Delsarte–Yudin bounds for 66 axes on ℝP² with the soft-core repulsion 1/(1 + (r/0.5)³)

N = 66 undirected axes in ℝ³ act as classical particles. Two at an angle θ have the distance r = sin θ. The energy E sums 1/(1 + (r/0.5)³) over all 2145 pairs, and E₀ is its minimum. Particles may coincide.

Bounds are rounded outwards (lower ones down, upper ones up). Gaps and the slack on the trial come from the printed bounds, and shares of the slack are rounded so that they add up.

Write 1/(1 + (r/0.5)³) as f(t), with t = cos²θ. The zonal polynomials of ℝP² are P₁ = (3t − 1)/2, P₂ = (35t² − 30t + 3)/8, P₃ = (231t³ − 315t² + 105t − 5)/16, P₄ = (6435t⁴ − 12012t³ + 6930t² − 1260t + 35)/128, P₅ = (46189t⁵ − 109395t⁴ + 90090t³ − 30030t² + 3465t − 63)/256, … By the addition theorem, each structure factor S_k = 1 + (1/33) Σ_pairs P_k(t) is a sum of squares. For h = Σ c_k P_k,
E = 2178 c₀ − 33 h(1) + Σ_pairs (f − h) + 33 Σ_(k≥1) c_k S_k,
so E₀ ≥ 2178 c₀ − 33 h(1) if h ≤ f and c₁, c₂, … ≥ 0. Numerically f = 0.261 + 0.441 P₁ + 0.250 P₂ + 0.0882 P₃ + 0.0101 P₄ − 0.0137 P₅ − 0.0147 P₆ − 0.00985 P₇ + … The negative P₅ term rules out h = f.

Linear programs find h, and interval arithmetic proves h ≤ f. The dual optimum (uncertified) gives a particle w partners at each contact point t, and its first negative S_k shows the least degree worth trying next.
degree | t (w) with w ≥ 0.01 | f(t) | lower bound | next S_k ≤ −0.002 (k ≤ 30) | seconds
1 | 0.323 (65) | 0.183 | 393 | S₂ = −24 | 0.04
2 | 0 (28.9), 0.581 (36.1) | 0.111, 0.315 | 482.0 | S₃ = −19 | 0.03
3 | 0.109 (41.8), 0.701 (22.7), 1 (0.56) | 0.129, 0.433, 1 | 521.07 | S₄ = −14 | 0.04
4 | 0 (4.4), 0.099 (33), 0.594 (24.3), 1 (3.3) | 0.111, 0.128, 0.326, 1 | 525.251 | S₇ = −2.3 | 0.05
7 | 0.053 (21.3), 0.137 (16.4), 0.596 (24), 1 (3.3) | 0.119, 0.135, 0.327, 1 | 525.278 | S₁₂ = −0.042 | 0.06
12 | 0 (0.02), 0.054 (21.3), 0.138 (16.3), 0.596 (24), 1 (3.3) | 0.111, 0.12, 0.135, 0.327, 1 | 525.278 | S₂₀ = −1.9 | 0.06
20 | 0.049 (16.5), 0.085 (7.7), 0.143 (13.4), 0.596 (24), 1 (3.3) | 0.119, 0.125, 0.136, 0.327, 1 | 525.278 | – | 0.08

The best of 300 descents puts the particles on 16 sites, to within r = 0.02: 2 sites holding 5 and 14 sites holding 4. Between sites t runs from 0.02 to 0.659. Its S_k start 0.0018, 0.0062, 0.025, 0.25, 16, 2.5, 0.16. Its verified energy gives 525.278 ≤ E₀ ≤ 525.760. Random positions average 559.69, so the correlation energy (the amount that the upper bound saves) is 33.93. Relative to the correlation energy, the gap is 391% at degree 1, 129% at 2, 14% at 3, 1.5% at 4, 1.4% at 7, 1.4% at 12 and 1.4% at 20.

A short certificate is exactly
h = 0.25631 + 0.42221 P₁ + 0.23065 P₂ + 0.07753 P₃ + 0.01329 P₄,
with h ≤ f proved on 24 subintervals. It has h(1) = 0.99999 against f(1) = 1, so E₀ ≥ 525.243. Its slack on the trial is 0.517. From unrounded values, the S_k supply 47.4% of that, including S₁ (4.9%), S₂ (9.1%), S₃ (12.5%) and S₄ (20.9%). The table shares out the rest, assigning the trial's pairs to the nearest local minimum of f − h.
t | P₁, P₂, P₃, P₄ | f | h | pairs | share of slack
0 | −0.5, 0.375, −0.313, 0.273 | 0.111111 | 0.111105 | 408 | 2.3%
0.099 | −0.352, 0.047, 0.158, −0.257 | 0.127520 | 0.127515 | 864 | 11.7%
0.594 | 0.391, −0.309, −0.335, 0.12 | 0.325779 | 0.325779 | 769 | 38.4%
1 | 1, 1, 1, 1 | 1.000000 | 0.999990 | 104 | 0.2%

The same h gives E₀ ≥ 0.128155N² − 0.499995N for every N.
N | lower | trial's sites × occupancy | upper
64 | 492.923 | 15×4 + 1×3 + 1×1 | 493.567
65 | 508.955 | 14×4 + 3×3 | 509.858
66 | 525.243 | 2×5 + 14×4 | 525.760
67 | 541.788 | 3×5 + 13×4 | 542.425
68 | 558.589 | 1×5 + 15×4 + 1×3 | 559.476

Must particles come close? If all pairs have r ≥ r₀, h ≤ f is only needed there, and degree 30 gives E ≥ 525.397 for r₀ = 0.02 and E ≥ 526.006 for r₀ = 0.05. The last exceeds the upper bound, so every ground state has a pair with r < 0.05.